Confining the equilibrium size of ²B₂ in three electrons on three charges 3/2 (isosceles triangle with apex angle 120°)

Three electrons move in the continuum around fixed point charges: X(1) and X(3) are each a distance R from X(2), at an angle of 120°. In atomic units Ĥ = h₁ + h₂ + h₃ + 1/r₁₂ + 1/r₁₃ + 1/r₂₃ + C/R, with h = −∇²/2 − (3/2)/r_X(1) − (3/2)/r_X(2) − (3/2)/r_X(3). Here C/R is the centres' exact repulsion, so C is 2·(9/4)/1 + (9/4)/1.732 ≈ 5.799. The point group is C2v, with X(1) at (0, 0.87, −0.17)R, X(2) at (0, 0, 0.33)R and X(3) at (0, −0.87, −0.17)R. E(R) is the lowest level in ²B₂ (transforming like y). Where is its minimum, with the shape held fixed?

Bounds are rounded outwards (lower ones down, upper ones up), C is rounded down in the bound for small R, and each chord's constant term comes from its rounded slope. Gaps and the percentage come from the printed numbers, and the gaps are rounded up.

At each size, h is replaced by certified lower bounds on its levels, and 1/r₁₂ by the smaller (Q r₁₂ Q)⁻¹ on a set Q of orbital pairs. That is Bazley's lower bound on E, and it also gives a ρ below the next level. A normalized ψ of K correlated Gaussians gives the upper bound λ, with residual r = (Ĥ − λ)ψ. For a shift c that makes Ĥ + c positive, (Ĥ − E)(Ĥ − ρ)/(Ĥ + c) ≥ 0. This weighted form of Temple's inequality puts E within the gap μ(ρ + c)/(ρ − λ) of λ, for a certified μ ≥ ⟨r|(Ĥ + c)⁻¹|r⟩, rounded up far enough to cover the rounding of λ. An uncertified scan with a small basis locates the well and guides the choice of sizes. At R = 1.79, where ρ = −2.446 and c = 10.361:

K | λ | weighted gap
16 | −3.231 | 0.0408·7.915/0.785 ≤ 0.412
32 | −3.246 | 0.0145·7.915/0.800 ≤ 0.144
64 | −3.2520 | 0.00421·7.915/0.8060 ≤ 0.0414
128 | −3.25347 | 0.00103·7.915/0.80747 ≤ 0.01010
256 | −3.25380 | 0.000241·7.915/0.80780 ≤ 0.00237

The well's lowest upper bound is U = −3.25380, at R = 1.79. Other sizes, each with its own c, can do with fewer Gaussians where they lie well above that:

R | Bazley | ρ | K | λ | weighted gap | best lower bound L | seconds
0.5 | −0.0097 | 0.644 | 16 | 0.131 | 0.0470·16.746/0.513 ≤ 1.535 | −0.0097 | 11
1.1 | −3.0566 | −2.107 | 128 | −2.9797 | 0.000891·11.022/0.8727 ≤ 0.0113 | −2.9910 | 64
1.5 | −3.2893 | −2.336 | 256 | −3.22802 | 0.000226·8.298/0.89202 ≤ 0.00211 | −3.23013 | 220
1.65 | −3.2935 | −2.416 | 256 | −3.24909 | 0.000230·8.27/0.83309 ≤ 0.00229 | −3.25138 | 220
1.79 | −3.2976 | −2.446 | 256 | −3.25380 | 0.000241·7.915/0.80780 ≤ 0.00237 | −3.25617 | 210
1.94 | −3.3023 | −2.526 | 256 | −3.24977 | 0.000231·7.785/0.72377 ≤ 0.00249 | −3.25226 | 230
2.07 | −3.2824 | −2.569 | 256 | −3.24228 | 0.000232·7.63/0.67328 ≤ 0.00263 | −3.24491 | 230
2.35 | −3.2482 | −2.657 | 256 | −3.22293 | 0.000209·7.576/0.56593 ≤ 0.00280 | −3.22573 | 210
2.8 | −3.2179 | −2.750 | 256 | −3.20207 | 0.000160·7.579/0.45207 ≤ 0.00269 | −3.20476 | 200
3.05 | −3.2175 | −2.783 | 256 | −3.19919 | 0.000133·7.716/0.41619 ≤ 0.00247 | −3.20166 | 190
3.25 | −3.2119 | −2.779 | 256 | −3.20054 | 0.000111·7.837/0.42154 ≤ 0.00207 | −3.20261 | 180
3.5 | −3.2217 | −2.794 | 256 | −3.20529 | 7.26×10⁻⁵·7.95/0.41129 ≤ 0.00141 | −3.20670 | 220
4.2 | −3.2322 | −2.781 | 256 | −3.225409 | 3.21×10⁻⁵·8.239/0.444409 ≤ 0.000596 | −3.226005 | 200

Scaling lengths by R turns R²Ĥ into a kinetic energy plus R times a fixed potential, so R²E is concave and lies above its chords. Between sizes a and b, R²(E − U) is therefore at least its own chord less |U|(R − a)(b − R). Give each size with L > U the reach w = R√((L − U)/|U|), rounded down. By Cauchy–Schwarz, E stays above U between two sizes whose reaches add up to more than the step between them:

R | L − U | w | w + next w, against the step
0.5 | 3.24410 | 0.499 | 0.811 > 0.6
1.1 | 0.26280 | 0.312 | 0.439 > 0.4
1.5 | 0.02367 | 0.127 | 0.1719 > 0.15
1.65 | 0.00242 | 0.0449 | —
1.79 | −0.00237 | no reach | —
1.94 | 0.00154 | 0.0422 | 0.1502 > 0.13
2.07 | 0.00889 | 0.108 | 0.326 > 0.28
2.35 | 0.02807 | 0.218 | 0.561 > 0.45
2.8 | 0.04904 | 0.343 | 0.729 > 0.25
3.05 | 0.05214 | 0.386 | 0.793 > 0.2
3.25 | 0.05119 | 0.407 | 0.828 > 0.25
3.5 | 0.04710 | 0.421 | 0.809 > 0.7
4.2 | 0.027795 | 0.388 | —

For small R, uniting the centres and dropping the electrons' repulsion (1s² 2s, charge 9/2) gives E ≥ −22.78125 + 5.799/R, which is at least 6.21 up to R = 0.2. Its reach there is 0.341, and 0.84 > 0.3 joins it to R = 0.5. Over R ≤ 4.2, then, E is lowest between R = 1.65 and 1.94 (±8.1%), which proves a local minimum. The chords there, rounded down to R²E ≥ 9.78384 − 11.29438R and 11.13176 − 12.04741R, keep E above −3.2596 and −3.2596, so that minimum is in [−3.2596, −3.25380]. E is at least −3.20166 at R = 3.05 and down to −3.225409 or less at 4.2, so a barrier separates the well from the latter size. Scaling a trial function of kinetic energy T from its own size a gives E(R) ≤ T(a/R)² + (λ − T)(a/R). That is weakest between R = 2.35 and 2.8, where T = 3.0677 and 3.1360, and keeps E below −3.184 all the way. So the barrier is between 0.05214 and 0.0756 high. The minimum is at least 0.1154 above separated centres with one 1s electron on a charge 3/2, one 1s electron on another charge 3/2 and one 1s electron on another charge 3/2 (−9/8 − 9/8 − 9/8 = −3.375). Bazley's bounds alone first exceed U at R = 1.1 and 2.35, going outwards.